Proving the ground-state spin of a seven-site cluster with 13 bonds as the repulsion varies

The seven sites have one orbital each, and the 13 bonds are 1–2–…–7, 2–5, 2–6, 2–7, 3–7, 4–6, 4–7 and 5–7. The Hamiltonian is H = −t Σ hᵢⱼ + U Σ nᵢ↑nᵢ↓ + V Σ (nᵢ − 1)(nⱼ − 1), where hᵢⱼ = Σσ (c†ᵢσ cⱼσ + h.c.) hops along a bond. Here t = 1 and V = 2 on the bonds, so energies are in units of t.

E(S) is the finite model's lowest energy with nine electrons and total spin S. Which spin is lowest at each point of 3 ≤ U ≤ 8?

Lower bounds are rounded down, intervals where the spin is proved are rounded inwards, and those that contain a crossing outwards. Percentages come from the printed intervals.

The one-electron levels are −4.109, −0.754, −0.357, 0.597, 1, 1.311 and 2.313, so nine free electrons leave an open shell, with one in the orbital at 1. Values on a grid prove nothing in between, but each E is a minimum of functions linear in U, and so is concave. It therefore lies above the chord through any two lower bounds, between their points, and below the straight line ⟨H(U)⟩ of any one trial state, whose slope is that state's number of doubly occupied sites. The lower bounds below come from verified Cholesky factorizations (the numbers of multiplets are 490 for S = 1/2 and 224 for S = 3/2; 1.5 s in all), and the lines from the lowest state at each point, rounded upwards.

U | E(1/2) ≥ | line above E(1/2) | E(3/2) ≥ | line above E(3/2) | other spins ≥
3 | −3.3959 | −14.4729 + 3.6924U | −1.5930 | −9.7819 + 2.7297U | 1.6881
4.8 | 3.0312 | −13.1434 + 3.3698U | 3.1641 | −9.0346 + 2.5415U | 5.2881
4.965 | 3.5817 | −12.8123 + 3.302U | 3.5817 | −8.9316 + 2.5204U | 5.6181
4.98 | 3.6278 | −8.9539 + 2.5265U | 3.6195 | −8.922 + 2.5184U | 5.6481
5 | 3.6783 | −8.9417 + 2.5241U | 3.6698 | −8.9091 + 2.5159U | 5.6881
5.5 | 4.9248 | −8.6146 + 2.4618U | 4.9114 | −8.5659 + 2.4505U | 6.6881
6 | 6.1400 | −8.2549 + 2.3992U | 6.1205 | −8.1965 + 2.3862U | 7.6881
6.45 | 7.2074 | −7.9211 + 2.3456U | 7.1819 | −7.8609 + 2.3323U | 8.5881
7 | 8.4809 | −7.5281 + 2.2871U | 8.4482 | −7.4701 + 2.2741U | 9.6881
8 | 10.7242 | −6.9114 + 2.2045U | 10.6791 | −6.8641 + 2.193U | 11.6881

The lines above E(1/2) from U = 3 and 4.8 meet at U ≈ 4.121203, at a height of 0.7442. The nearest rival chord, under E(3/2), is at 1.3702 there and clears both ends too, so S = 1/2 on that whole interval. Between U = 3 and 4.8, the chord under E(3/2) minus the line −14.4729 + 3.6924U above E(1/2) goes from 1.8027 to −0.08652, which gives S = 1/2 from 3 up to 4.717. Between U = 5.5 and 5, the chord under E(1/2) minus the line −8.5659 + 2.4505U above E(3/2) goes from 0.01295 to −0.0083, which gives S = 3/2 from 5.5 down to 5.196. The points were chosen one at a time, each near the middle of a long stretch that was still open. Using every interval's chords and the lines from its two ends, they decide this much:

point added | proved | share of the range left open
3 and 8 | S = 1/2 on (3, 4.45); S = 3/2 on (7.93, 8) | 70%
6 | S = 1/2 on (3, 4.6); S = 3/2 on (5.98, 6.2) and (7.56, 8) | 55%
5 | S = 1/2 on (3, 4.69); S = 3/2 on (5, 5.14), (5.75, 6.2) and (7.56, 8) | 46%
7 | S = 1/2 on (3, 4.69); S = 3/2 on (5, 5.14), (5.75, 6.42) and (6.52, 8) | 20%
5.5 | S = 1/2 on (3, 4.69); S = 3/2 on (5, 6.42) and (6.52, 8) | 8.2%
4.8 | S = 1/2 on (3, 4.95); S = 3/2 on (4.99, 6.42) and (6.52, 8) | 2.8%
6.45 | S = 1/2 on (3, 4.957); S = 3/2 on (4.99, 8) | 0.66%
4.98 | S = 1/2 on (3, 4.957); S = 3/2 on (4.97, 8) | 0.26%
4.965 | S = 1/2 on (3, 4.9644); S = 3/2 on (4.9653, 8) | 0.018%

The doublet and the quartet cross somewhere in 4.9644 ≤ U ≤ 4.9653. At U = 4.965 their lines' slopes are 3.302 and 2.5204, so raising U favours the quartet.